Completing the square for a quadratic-plus-cubic potential in three dimensions

(a) A particle in three dimensions has H = −∇² + V with V = r³ + r²/2 (ħ²/2m = 1). E₀ is its lowest energy with angular momentum ℓ = 1. Bound E₀ from below by factorizing H, and from above by a trial state.
(b) As in (a), with V = 4r³ + r²/2.
(c) As in (a), with V = 9r³ + r²/2.

Bounds are rounded outwards (lower ones down, upper ones up). Gaps, and the percentages by which bounds miss, come from the rounded numbers as printed.

(a) Writing ψ = rYf(r), with Y a spherical harmonic, makes f a radial function in 5 dimensions, with ∇²f = f″ + 4f′/r and weight r⁴.

For real W(r), integrating ‖f′ + Wf‖² by parts gives H = A†A + U, with A = d/dr + W and U = V + div W − W², where div W = W′ + 4W/r (it is enough to treat f that vanish near r = 0). As A†A ≥ 0, E₀ ≥ inf U, and a number lies under U if the difference can be written with no negative term.

With W = ar, U = r³ + (1/2 − a²)r² + 5a, and inf U is largest near a = 1.55. For W = 3r/2,
  div W = 15/2 and W² = 9r²/4
  U = r³ − 7r²/4 + 15/2
  U − 2897/432 = r³ − 7r²/4 + 343/432 = (r − 7/6)²(r + 7/12) ≥ 0
so E₀ ≥ 2897/432 > 6.706.

Upper bound. The mean energy of any trial state is at least E₀. The state f = e^(−a²r²/2) has ⟨rⁿ⁺²⟩/⟨rⁿ⟩ = (n + 5)/(2a²) and ⟨r⟩ = 8/(3√π·a), and kinetic energy 5a²/2. So ⟨H⟩ = 5a²/2 + 8/(√π·a³) + 5/(4a²), which has a minimum near a = 1.27, and a = 32/25 gives E₀ ≤ 512/125 + 15625/(4096√π) + 3125/4096 < 7.012.

So 6.706 ≤ E₀ ≤ 7.012, a gap of 4.4% of the height above the bottom of the well. Numerically (uncertified) E₀ ≈ 6.9998. On the same scale the lower bound misses it by 4.2%, and the upper by 0.17%. In the numerical state, ⟨A†A⟩ makes up 10% of E₀ − 2897/432 and ⟨U − 2897/432⟩ the other 90%.

(b) With W = ar, U = 4r³ + (1/2 − a²)r² + 5a, and inf U is largest near a = 2.54. For W = 5r/2,
  div W = 25/2 and W² = 25r²/4
  U = 4r³ − 23r²/4 + 25/2
  U − 268/25 = 4r³ − 23r²/4 + 89/50 = 4r(r − 1)² + (9/4)(r − 8/9)² + 1/450 ≥ 0
so E₀ ≥ 268/25 = 10.72.

With W = kr + b + a/r, U = 4r³ + (1/2 − k²)r² − 2bkr − 2ak − b² + 5k + (4b − 2ab)/r + (3a − a²)/r², and inf U is largest near a = 0.319, b = −1.05 and k = 3.32. For W = 10r/3 − 16/15 + 1/(3r),
  div W = 50/3 − 64/(15r) + 1/r² and W² = 100r²/9 − 64r/9 + 84/25 − 32/(45r) + 1/(9r²)
  U = 4r³ − 191r²/18 + 64r/9 + 998/75 − 32/(9r) + 8/(9r²)
  r²(U − 111/10) = 4r⁵ − 191r⁴/18 + 64r³/9 + 331r²/150 − 32r/9 + 8/9 = (r − 1/2)²[4r(r − 7/6)² + (49/18)(r − 107/98)² + 1165/57036] + (2048/21825)(r − 225/256)² ≥ 0
so E₀ ≥ 111/10 = 11.1.

Upper bound. The state f = e^(−a²r²/2) has ⟨rⁿ⁺²⟩/⟨rⁿ⟩ = (n + 5)/(2a²) and ⟨r⟩ = 8/(3√π·a), and kinetic energy 5a²/2. So ⟨H⟩ = 5a²/2 + 32/(√π·a³) + 5/(4a²), which has a minimum near a = 1.63, and a = 13/8 gives E₀ ≤ 845/128 + 16384/(2197√π) + 80/169 < 11.283.

So 11.100 ≤ E₀ ≤ 11.283, a gap of 1.6% of the height above the bottom of the well. Numerically (uncertified) E₀ ≈ 11.2583. On the same scale the lower bounds 10.720 and 11.100 miss it by 4.8% and 1.4%, and the upper by 0.22%. In the numerical state, and for the last W, ⟨A†A⟩ makes up 5% of E₀ − 111/10 and ⟨U − 111/10⟩ the other 95%.

(c) With W = ar, U = 9r³ + (1/2 − a²)r² + 5a, and inf U is largest near a = 3.46. For W = 7r/2,
  div W = 35/2 and W² = 49r²/4
  U = 9r³ − 47r²/4 + 35/2
  U − 231/16 = 9r³ − 47r²/4 + 49/16 = (r − 7/8)²(9r + 4) + 7r/64 ≥ 0
so E₀ ≥ 231/16 > 14.43.

Upper bound. The state f = e^(−a²r²/2) has ⟨rⁿ⁺²⟩/⟨rⁿ⟩ = (n + 5)/(2a²) and ⟨r⟩ = 8/(3√π·a), and kinetic energy 5a²/2. So ⟨H⟩ = 5a²/2 + 72/(√π·a³) + 5/(4a²), which has a minimum near a = 1.91, and a = 15/8 gives E₀ ≤ 1125/128 + 4096/(375√π) + 16/45 < 15.31.

So 14.43 ≤ E₀ ≤ 15.31, a gap of 5.8% of the height above the bottom of the well. Numerically (uncertified) E₀ ≈ 15.259. On the same scale the lower bound misses it by 5.4%, and the upper by 0.33%. In the numerical state, ⟨A†A⟩ makes up 5% of E₀ − 231/16 and ⟨U − 231/16⟩ the other 95%.